LiH³⁺ at a bond length of 2: bounding the mean inverse distance from the nucleus of charge 3 from both sides by a moment bootstrap

An electron moves around two fixed nuclei on the z axis: A, of charge 3, at z = −1, and B, of charge 1, at z = 1. Its distances are a from A and b from B. E is the ground-state energy. In atomic units, without the constant Coulomb energy between A and B,
  H = −∇²/2 + V, with V = −3/a − 1/b.
Take it as known from a trial state that E ≤ −5.00204. The trial state's other means are not bounds, however. The task is to bound the mean inverse distance from the nucleus of charge 3 in the exact state, without a basis set.

The configurations are |a − b| ≤ 2 ≤ a + b. Let c = (a² + b² − 4)/(2ab), the cosine of the angle between the directions to A and B. The lowest state is unique and has no nodes, so it is a function of a and b. With Δ = ∇²,
  |∇a|² = 1, |∇b|² = 1, ∇a·∇b = c, Δa = 2/a, Δb = 2/b.
The quantity to bound is the mean of O = 1/a. In the trial state, which comes from a large variational calculation, this mean is about 2.997 (computed).

Let ψ be the lowest state, ⟨X⟩ the mean of X with weight |ψ|², and g = ∇ ln ψ. For any function f, ⟨f(H − E)⟩ = 0, which after integrating by parts reads
  ⟨f|g|²/2 + f(V − E) − Δf/4⟩ = 0.
For any vector field Y, integrating by parts gives
  ⟨Y·g + div Y/2⟩ = 0,
where div(h∇v) = ∇h·∇v + hΔv. Here Y and ∇f must stay bounded near the charges, have no jumps, and grow at most like a power, so that no boundary term is left. The bootstrap keeps a few of these identities, forgets that they come from a wave function, and allows any probability distribution of the configuration and of g that satisfies them. The bound is the most extreme mean of any allowed distribution. An identity that this distribution already satisfies can't improve it alone. One that it violates may not either, if other distributions tie with it. To prove a bound, add the identities with multipliers, so that f and Y become sums. Completing the square in g gives
  ⟨f(V − E) − Δf/4 + div Y/2 − |Y|²/(2f)⟩ ≤ 0, provided that f ≥ 0.
As f ≥ 0, this stays true with E raised to −5.00204. Call the function in these brackets U. Then if O + U ≥ C everywhere, ⟨O⟩ ≥ C, and if O − U ≤ C everywhere, ⟨O⟩ ≤ C. “Proved” means that this was verified rigorously for all configurations by Bernstein subdivision. Proved bounds are rounded outwards. Limits are for ε → 0⁺, and a vanishing probability can still add to a mean that is large there. The distributions are rounded, so they meet even the kept identities only to within about 3% of their terms.

Each round scans a list of 26 simple identities for single additions, taking each f with its matching Y. It also looks for groups, by adding all the identities up to some degree and, if they gain, dropping the least useful in turn. It sets aside additions that gain too little, are numerically doubtful, or would bring more than 6 new identities or 14 in all. Of the rest it keeps the one with the largest estimate of ln(old gap/new gap)/(n + 1), even if another has a better bound. Here n is the number of identities added, and the gap is to the trial state's mean of O. Any other additions shown are picked afterwards, and only if their bounds are worse and don't nearly tie. The tests on the distributions also come afterwards, and play no part in the choice.

First the lower bound. Start with (1), (2) and (3):
  (1) f = 1: ⟨|g|²⟩/2 − 3⟨1/a⟩ − ⟨1/b⟩ − E = 0.
  (2) Y = ∇a: ⟨∇a·g⟩ + ⟨1/a⟩ = 0.
  (3) Y = ∇b: ⟨∇b·g⟩ + ⟨1/b⟩ = 0.
With f = 0.4 and Y = 0.2∇a + 0.4∇b, ⟨O⟩ ≥ 1.55 is proved.
The allowed distribution with the smallest ⟨O⟩ is about this one (computed), which no wave function has:
  probability 0.72 at a = 0.5, b = 2.5 (on the axis, on the side of A), with g = −0.5∇a − ∇b
  probability 0.28 at a = 2.5, b = 0.5 (on the axis, on the side of B), with g = −0.5∇a − ∇b
  probability 0.7ε at a = 2 + ε, b = ε (at B), with g = −0.5∇a − ∇b

Round 1. Some of the candidate identities, tested on this distribution with E = −5.00204:
  (4) f = b²: ⟨b²|g|²⟩/2 − 3/2 − 3⟨b²/a⟩ − ⟨b⟩ − E⟨b²⟩ = 0.
    Here the left side is 5.1 − 1.5 − 27.1 − 1.9 + 22.9 ≈ −2.5.
  (5) Y = b²∇a: ⟨b²∇a·g⟩ + ⟨b²/a⟩ + ⟨bc⟩ = 0.
    Here the left side is −6.86 + 9.03 + 1.94 ≈ 4.11.
  (6) Y = b²∇b: ⟨b²∇b·g⟩ + 2⟨b⟩ = 0.
    Here the left side is −6.86 + 3.88 ≈ −2.98.
  (7) f = a: ⟨a|g|²⟩/2 − ⟨1/a⟩/2 − 3 − ⟨a/b⟩ − E⟨a⟩ = 0.
    Here the left side is 1.19 − 0.78 − 3.00 − 2.94 + 5.30 ≈ −0.23.
  (8) Y = a∇a: ⟨a∇a·g⟩ + 3/2 = 0.
    Here the left side is −1.59 + 1.50 ≈ −0.09.
  (9) Y = a∇b: ⟨a∇b·g⟩ + ⟨a/b⟩ + ⟨c⟩/2 = 0.
    Here the left side is −1.59 + 2.94 + 0.50 ≈ 1.85.
  (10) f = a³: ⟨a³|g|²⟩/2 − 3⟨a⟩ − ⟨a³/b⟩ − 3⟨a²⟩ − E⟨a³⟩ = 0.
    Here the left side is 5.0 − 3.2 − 14.4 − 5.8 + 22.3 ≈ 3.9.
  (11) Y = a³∇b: ⟨a³∇b·g⟩ + ⟨a³/b⟩ + 3⟨a²c⟩/2 = 0.
    Here the left side is −6.7 + 14.4 + 2.9 ≈ 10.6.
  (12) f = b: ⟨b|g|²⟩/2 − ⟨1/b⟩/2 − 1 − 3⟨b/a⟩ − E⟨b⟩ = 0.
    Here the left side is 2.2 − 0.8 − 1.0 − 11.0 + 9.7 ≈ −0.9.
  (13) Y = b∇a: ⟨b∇a·g⟩ + ⟨b/a⟩ + ⟨c⟩/2 = 0.
    Here the left side is −2.91 + 3.66 + 0.50 ≈ 1.25.
  (14) Y = b∇b: ⟨b∇b·g⟩ + 3/2 = 0.
    Here the left side is −2.91 + 1.50 ≈ −1.41.
  (15) Y = a³∇a: ⟨a³∇a·g⟩ + 5⟨a²⟩/2 = 0.
    Here the left side is −6.70 + 4.83 ≈ −1.87.
Adding identities to those kept so far would give (computed):
  (4), (5) and (6): ⟨O⟩ ≥ 2.08
  (7), (8) and (9): ⟨O⟩ ≥ 2.22
  (12), (13) and (14): ⟨O⟩ ≥ 2.42
  (10), (11) and (15): ⟨O⟩ ≥ 2.61
Keep (10), (11) and (15). Leaving one of them out would give, for example (computed):
  (10) and (11) alone: ⟨O⟩ ≥ 2.59
  (10) and (15) alone: no gain (meaning under about 1% of what is left to gain)
With f = 2.79 + 0.07a³ and Y = (7.4 − 0.2a³)∇a + (0.16 + 0.4a³)∇b, ⟨O⟩ ≥ 2.59 is proved.
The allowed distribution with the smallest ⟨O⟩ is about this one (computed), which no wave function has:
  probability 0.5895 at a = 0.288, b = 2.288 (on the axis, on the side of A), with g = −2.65∇a − 0.061∇b
  probability 0.41 at a = 0.74, b = 1.26 (between A and B, on the side of A), with g = −2.6∇a − 0.11∇b
  probability 0.0005 at a = 6, b = 6 (in the midplane), with g = 2∇a − 4.83∇b
  probability 0.0039ε at a = 2 + ε, b = ε (at B), with g = −1.73∇a − ∇b

Round 2. Some of the candidate identities, tested on this distribution with E = −5.00204:
  (7) as above.
    Here the left side is 1.58 − 1.30 − 3.00 − 0.32 + 2.38 ≈ −0.66.
  (8) as above.
    Here the left side is −1.22 + 1.50 ≈ 0.28.
  (12) as above.
    Here the left side is 6.6 − 0.3 − 1.0 − 16.1 + 9.3 ≈ −1.5.
  (13) as above.
    Here the left side is −4.95 + 5.38 + 0.09 ≈ 0.52.
  (14) as above.
    Here the left side is −2.38 + 1.50 ≈ −0.88.
  (4) as above.
    Here the left side is 13.4 − 1.5 − 34.8 − 1.9 + 18.8 ≈ −6.0.
  (5) as above.
    Here the left side is −10.0 + 11.6 + 0.8 ≈ 2.4.
  (6) as above.
    Here the left side is −6.80 + 3.74 ≈ −3.06.
Adding identities to those kept so far would give (computed):
  (7) and (8): ⟨O⟩ ≥ 2.87
  (12), (13) and (14): ⟨O⟩ ≥ 2.78
  (14): ⟨O⟩ ≥ 2.67
  (4), (5) and (6): ⟨O⟩ ≥ 2.75
Keep (7) and (8). Leaving one of them out would give, for example (computed):
  (7) alone: ⟨O⟩ ≥ 2.63
  (8) alone: ⟨O⟩ ≥ 2.63
With f = 0.003 + 1.9a + 0.03a³ and Y = (−0.04 + 5.7a − 0.44a³)∇a + (0.044 + 0.5a³)∇b, ⟨O⟩ ≥ 2.863 is proved.

Round 3. Some of the candidate identities:
  (16) Y = ab∇b: ⟨ab∇b·g⟩ + 3⟨a⟩/2 + ⟨bc⟩/2 = 0.
Adding identities to those kept so far would give (computed):
  (9) and (12): ⟨O⟩ ≥ 2.915
  (16): no gain
  (13): no gain
  (14): ⟨O⟩ ≥ 2.880
Keep (9) and (12). Leaving one of them out would give, for example (computed):
  (12) alone: no gain
  (9) alone: ⟨O⟩ ≥ 2.878
With f = 0.286 + 1.84a + 0.12b + 0.012a³ and Y = (1.5 + 5.5a − 0.4a³)∇a + (−0.05 + 0.5a + 0.4a³)∇b, ⟨O⟩ ≥ 2.911 is proved.

Round 4. Some of the candidate identities:
  (17) f = ab: ⟨ab|g|²⟩/2 − ⟨a/b⟩/2 − ⟨b/a⟩/2 − ⟨a⟩ − 3⟨b⟩ − ⟨c⟩/2 − E⟨ab⟩ = 0.
  (18) Y = ab∇a: ⟨ab∇a·g⟩ + 3⟨b⟩/2 + ⟨ac⟩/2 = 0.
  (19) Y = a²∇b: ⟨a²∇b·g⟩ + ⟨a²/b⟩ + ⟨ac⟩ = 0.
Adding identities to those kept so far would give (computed):
  (16), (17) and (18): ⟨O⟩ ≥ 2.956
  (19): ⟨O⟩ ≥ 2.924
  (5): ⟨O⟩ ≥ 2.917
Keep (16), (17) and (18). Leaving one of them out would give, for example (computed):
  (16) and (17) alone: ⟨O⟩ ≥ 2.926
  (17) and (18) alone: ⟨O⟩ ≥ 2.955
With f = 0.7946 + 0.627a − 0.093b + 0.66ab and Y = (1.8 + 1.6a + 2.1ab − 0.17a³)∇a + (−0.037 + 0.7a − 0.08ab + 0.17a³)∇b, ⟨O⟩ ≥ 2.954 is proved.

Now the upper bound. Start with (1), (2) and (3).
With f = 0.4 and Y = 2.2∇a + 0.4∇b, ⟨O⟩ ≤ 6.5 is proved.
The allowed distribution with the largest ⟨O⟩ is about this one (computed), which no wave function has:
  probability 1 at a = 0.5, b = 2.5 (on the axis, on the side of A), with g = −5.5∇a − ∇b
  probability 6ε at a = 2 + ε, b = ε (at B), with g = −5.5∇a − ∇b
  probability 4.4ε at a = ε, b = 2 + ε (at A), with g = −5.5∇a − ∇b

Round 1. Some of the candidate identities, tested on this distribution with E = −5.00204:
  (12) as above.
    Here the left side is 52.8 − 3.2 − 1.0 − 41.4 + 12.5 ≈ 19.7.
  (13) as above.
    Here the left side is −16.3 + 13.8 + 0.5 ≈ −2.0.
  (7) as above.
    Here the left side is 10.6 − 3.2 − 3.0 − 12.2 + 2.5 ≈ −5.3.
  (20) f = a²: ⟨a²|g|²⟩/2 − 3/2 − ⟨a²/b⟩ − 3⟨a⟩ − E⟨a²⟩ = 0.
    Here the left side is 5.3 − 1.5 − 24.1 − 1.5 + 1.3 ≈ −20.5.
  (21) Y = a²∇a: ⟨a²∇a·g⟩ + 2⟨a⟩ = 0.
    Here the left side is −1.63 + 1.00 ≈ −0.63.
  (19) as above.
    Here the left side is −1.6 + 24.1 + 0.5 ≈ 23.0.
  (17) as above.
    Here the left side is 26.4 − 6.1 − 6.9 − 0.5 − 7.5 − 0.5 + 6.3 ≈ 11.2.
  (18) as above.
    Here the left side is −8.13 + 3.75 + 0.25 ≈ −4.13.
  (16) as above.
    Here the left side is −8.13 + 0.75 + 1.25 ≈ −6.13.
  (8) as above.
    Here the left side is −3.25 + 1.50 ≈ −1.75.
  (14) as above.
    Here the left side is −16.3 + 1.5 ≈ −14.8.
Adding identities to those kept so far would give (computed):
  (19), (20) and (21): ⟨O⟩ ≤ 3.4
  (16), (17) and (18): no gain
  (7), (8), (12) and (13): ⟨O⟩ ≤ 3.2
  (12), (13) and (14): ⟨O⟩ ≤ 3.6
Keep (7), (8), (12) and (13). Leaving one of them out would give, for example (computed):
  (7), (12) and (13) alone: ⟨O⟩ ≤ 3.5
  (8), (12) and (13) alone: ⟨O⟩ ≤ 3.4
With f = 1.522 − 0.74a + 0.772b and Y = (4.88 − 2.4a + 2.5b)∇a + 0.46∇b, ⟨O⟩ ≤ 3.176 is proved.

Round 2. Some of the candidate identities:
  (22) f = ab²: ⟨ab²|g|²⟩/2 − 3⟨a⟩/2 − ⟨b²/a⟩/2 − ⟨ab⟩ − 3⟨b²⟩ − ⟨bc⟩ − E⟨ab²⟩ = 0.
  (23) Y = ab²∇a: ⟨ab²∇a·g⟩ + 3⟨b²⟩/2 + ⟨abc⟩ = 0.
  (24) Y = ab²∇b: ⟨ab²∇b·g⟩ + 2⟨ab⟩ + ⟨b²c⟩/2 = 0.
  (25) f = a²b: ⟨a²b|g|²⟩/2 − ⟨a²/b⟩/2 − 3⟨b⟩/2 − ⟨a²⟩ − 3⟨ab⟩ − ⟨ac⟩ − E⟨a²b⟩ = 0.
  (26) Y = a²b∇a: ⟨a²b∇a·g⟩ + 2⟨ab⟩ + ⟨a²c⟩/2 = 0.
  (27) Y = a²b∇b: ⟨a²b∇b·g⟩ + 3⟨a²⟩/2 + ⟨abc⟩ = 0.
Adding identities to those kept so far would give (computed):
  (22), (23) and (24): ⟨O⟩ ≤ 3.105
  (25), (26) and (27): ⟨O⟩ ≤ 3.136
  (19), (20) and (21): ⟨O⟩ ≤ 3.052
  (14): ⟨O⟩ ≤ 3.139
  (9): ⟨O⟩ ≤ 3.155
Keep (19), (20) and (21). Leaving one of them out would give, for example (computed):
  (19) and (20) alone: ⟨O⟩ ≤ 3.092
With f = 2.6136 − 2.37a + 0.105b + 0.54a² and Y = (7.49 − 6.6a + 0.4b + 1.5a²)∇a + (0.127 − 0.01a²)∇b, ⟨O⟩ ≤ 3.054 is proved.
The allowed distribution with the largest ⟨O⟩ is about this one (computed), which no wave function has:
  probability 0.429 at a = 0.495, b = 1.505 (between A and B, on the side of A), with g = −3∇a − 0.072∇b
  probability 0.31 at a = 0.165, b = 2.165 (on the axis, on the side of A), with g = −2.97∇a − 0.051∇b
  probability 0.26 at a = 0.82, b = 2.82 (on the axis, on the side of A), with g = −3.17∇a − 0.09∇b
  probability 0.001 at a = 2.1, b = 0.1 (on the axis, on the side of B), with g = −10∇a − 2.9∇b
  probability 0.027ε at a = 2 + ε, b = ε (at B), with g = −8.63∇a − 2.6∇b

Round 3. Some of the candidate identities, tested on this distribution with E = −5.00204:
  (9) as above.
    Here the left side is −0.255 + 0.315 + 0.071 ≈ 0.131.
  (14) as above.
    Here the left side is −2.53 + 1.50 ≈ −1.03.
  (6) as above.
    Here the left side is −8.29 + 4.10 ≈ −4.19.
  (16) as above.
    Here the left side is −1.36 + 0.72 + 0.38 ≈ −0.26.
Adding identities to those kept so far would give (computed):
  (9): ⟨O⟩ ≤ 3.031
  (14): ⟨O⟩ ≤ 3.026
  (6): ⟨O⟩ ≤ 3.025
  (9) and (14): ⟨O⟩ ≤ 3.016
  (16): ⟨O⟩ ≤ 3.026
Keep (9) and (14). With f = 3.9061 − 2.36a + 0.5059b + 0.3a² and Y = (11.5347 − 6.8a + 1.52b + 0.8a²)∇a + (0.35905 + 0.3a − 0.02b − 0.08a²)∇b, ⟨O⟩ ≤ 3.0171 is proved.
The allowed distribution with the largest ⟨O⟩ is about this one (computed), which no wave function has:
  probability 0.586 at a = 0.417, b = 1.863 (on the side of A), with g = −2.98∇a − 0.11∇b
  probability 0.32 at a = 0.65, b = 2.46 (on the side of A), with g = −2.99∇a − 0.13∇b
  probability 0.057 at a = 0.055, b = 2.055 (on the axis, on the side of A), with g = −2.97∇a − 0.069∇b
  probability 0.032 at a = 0.45, b = 1.55 (between A and B, on the side of A), with g = −2.98∇a − 0.12∇b
  probability 0.003 at a = 2.6, b = 0.6 (on the axis, on the side of B), with g = −1.7∇a − 5.77∇b
  probability 0.002 at a = 2.28, b = 0.28 (on the axis, on the side of B), with g = −2.72∇a − 2.74∇b
  probability 0.046ε at a = 2 + ε, b = ε (at B), with g = −2.94∇a − 1.66∇b

Round 4. Some of the candidate identities, tested on this distribution with E = −5.00204:
  (6) as above.
    Here the left side is −4.09 + 4.10 ≈ 0.01.
  (4) as above.
    Here the left side is 19.6 − 1.5 − 37.2 − 2.0 + 21.5 ≈ 0.4.
  (5) as above.
    Here the left side is −13.0 + 12.4 + 0.4 ≈ −0.2.
  (17) as above.
    Here the left side is 4.71 − 0.17 − 3.03 − 0.48 − 6.14 − 0.07 + 5.01 ≈ −0.17.
  (18) as above.
    Here the left side is −3.05 + 3.07 + 0.05 ≈ 0.07.
  (16) as above.
    Here the left side is −0.988 + 0.723 + 0.215 ≈ −0.050.
Adding identities to those kept so far would give (computed):
  (6): no gain
  (4) and (5): ⟨O⟩ ≤ 3.0086
  (16), (17) and (18): ⟨O⟩ ≤ 3.0092
  (18): ⟨O⟩ ≤ 3.0136
Keep (4) and (5). Leaving one of them out would give, for example (computed):
  (5) alone: no gain
  (4) alone: no gain
With f = 3.6229 − 2.4454a + 0.746b + 0.363a² − 0.11b² and Y = (10.32 − 7a + 2.482b + 1.04a² − 0.37b²)∇a + (0.5418 + 0.2a − 0.15b − 0.09a²)∇b, ⟨O⟩ ≤ 3.0092 is proved.

Together, 2.954 ≤ ⟨O⟩ ≤ 3.0092.